Making a bootstrap see the offset charge of two capacitively coupled Josephson junctions

Superconducting islands 1 and 2 and the ground, 0, are joined by the junctions 1–0 (area 0.5) and 2–0 (area 0.5). A junction of the default area, 1, has capacitance C and Josephson energy 0.5, in units of e²/2C. A further capacitance C joins 1–2. H = 4(n − g)ᵀc⁻¹(n − g) + V, where c is the capacitance matrix in units of C, nⱼ = −i ∂/∂φⱼ counts Cooper pairs, with no cut-off, the offset charges are g = (0.5, 0.25), and
  V = −0.25 cos φ₁ − 0.25 cos φ₂.
Bound the ground energy E₀.

Bounds, including those on the charging energy, ε and the shift, are rounded outwards (lower ones down, upper ones up). Gaps and percentages come from the printed numbers.

Here c = [1.5, −1; −1, 1.5], so the charging energy at g = 0 is 4.8n₁² + 6.4n₁n₂ + 4.8n₂². With the offsets it is 4.8n₁² + 6.4n₁n₂ + 4.8n₂² − 6.4n₁ − 5.6n₂ + 2.3. With uⱼ = exp(iφⱼ), n − g has the same commutators as n, so squares alone can't prove more than the ground energy at g = 0. But charges are integers, which makes each of these products P nonnegative:
  n₁(n₁ − 1), n₂(n₂ − 1), (n₁ + n₂)(n₁ + n₂ − 1), (n₁ − n₂)(n₁ − n₂ − 1)

Subtracting
  2n₁(n₁ − 1) + 0.2n₂(n₂ − 1) + (n₁ + n₂)(n₁ + n₂ − 1)
leaves the charging energy 1.8n₁² + 4.4n₁n₂ + 3.6n₂² − 3.4n₁ − 4.4n₂ + 2.3, which is at least 0.678 for all real n. Its offset can only raise the energy, so E₀ ≥ 0.678 + min ε, where ε is the local energy of any exp F under 1.8n₁² + 4.4n₁n₂ + 3.6n₂² + V. Take
  F = 0.12 cos φ₁ + 0.07 cos φ₂
  ∂₁F = −0.12 sin φ₁
  ∂₂F = −0.07 sin φ₂
  ε = −0.02178 − 0.034 cos φ₁ + 0.002 cos φ₂ + 0.01296 cos 2φ₁ + 0.01848 cos(φ₁ + φ₂) − 0.01848 cos(φ₁ − φ₂) + 0.00882 cos 2φ₂
A sum of squares proves ε ≥ −0.087, so E₀ ≥ 0.591. On the charge states (0, 0), (1, −1), (1, 0), (1, 1), (2, 0),
  H = [2.3, 0, −0.125, 0, 0; 0, 4.7, −0.125, 0, 0; −0.125, −0.125, 0.7, −0.125, −0.125; 0, 0, −0.125, 6.3, 0; 0, 0, −0.125, 0, 8.7],
and the vector (0.08, 0.03, 1, 0.02, 0.02) gives E₀ ≤ 0.68193.

Level L imposes ⟨O†O⟩ ≥ 0 on products of up to L of V's exponentials, or up to L − 1 and one charge, and ⟨O†PO⟩ ≥ 0 on products of up to L − 1. The duals are checked exactly. The gap is the distance to the best upper bound, relative to the shift E₀(g) − E₀(0) ≈ 0.695.

L | free moments | lower bound without P | with P | gap | seconds
1 | 15 | −0.030 | 0.629 | 0.076 | 0.02
2 | 67 | −0.013029 | 0.681453 | 7.2×10⁻⁵ | 0.1
3 | 167 | −0.01301944 | 0.68150332 | 8.6×10⁻⁸ | 2

A trial state with all |nⱼ| ≤ 15 gives E₀ ≤ 0.68150338. At g = 0, the last bound without P and a similar trial state put E₀(0) in [−0.01301944, −0.01301942], so the shift lies in [0.69452274, 0.69452282].

kept at level 2 (selected cases) | lower bound | part of the full gain
no P | −0.0131 | 0%
only ⟨P⟩ ≥ 0 | 0.6725 | 98.7%
only single islands' P | 0.6458 | 94.9%
only P = n₁(n₁ − 1) | 0.6441 | 94.6%
only P = n₂(n₂ − 1) | 0.1530 | 23.9%
only P = (n₁ + n₂)(n₁ + n₂ − 1) | 0.2342 | 35.6%
everything | 0.6814 | 100%

The last optimum without P has ⟨n⟩ = g, and its least ⟨P⟩ is ⟨n₁(n₁ − 1)⟩ = −0.25, which no integer charge allows.

As the first offset varies, with the products P shifted to follow it:

g₁ | E₀, from level 2 and a trial state
0 | [0.283986, 0.284012]
0.2 | [0.78240, 0.78253]
0.4 | [1.03420, 1.03446]
0.6 | [0.413105, 0.413126]
0.8 | [0.158553, 0.158567]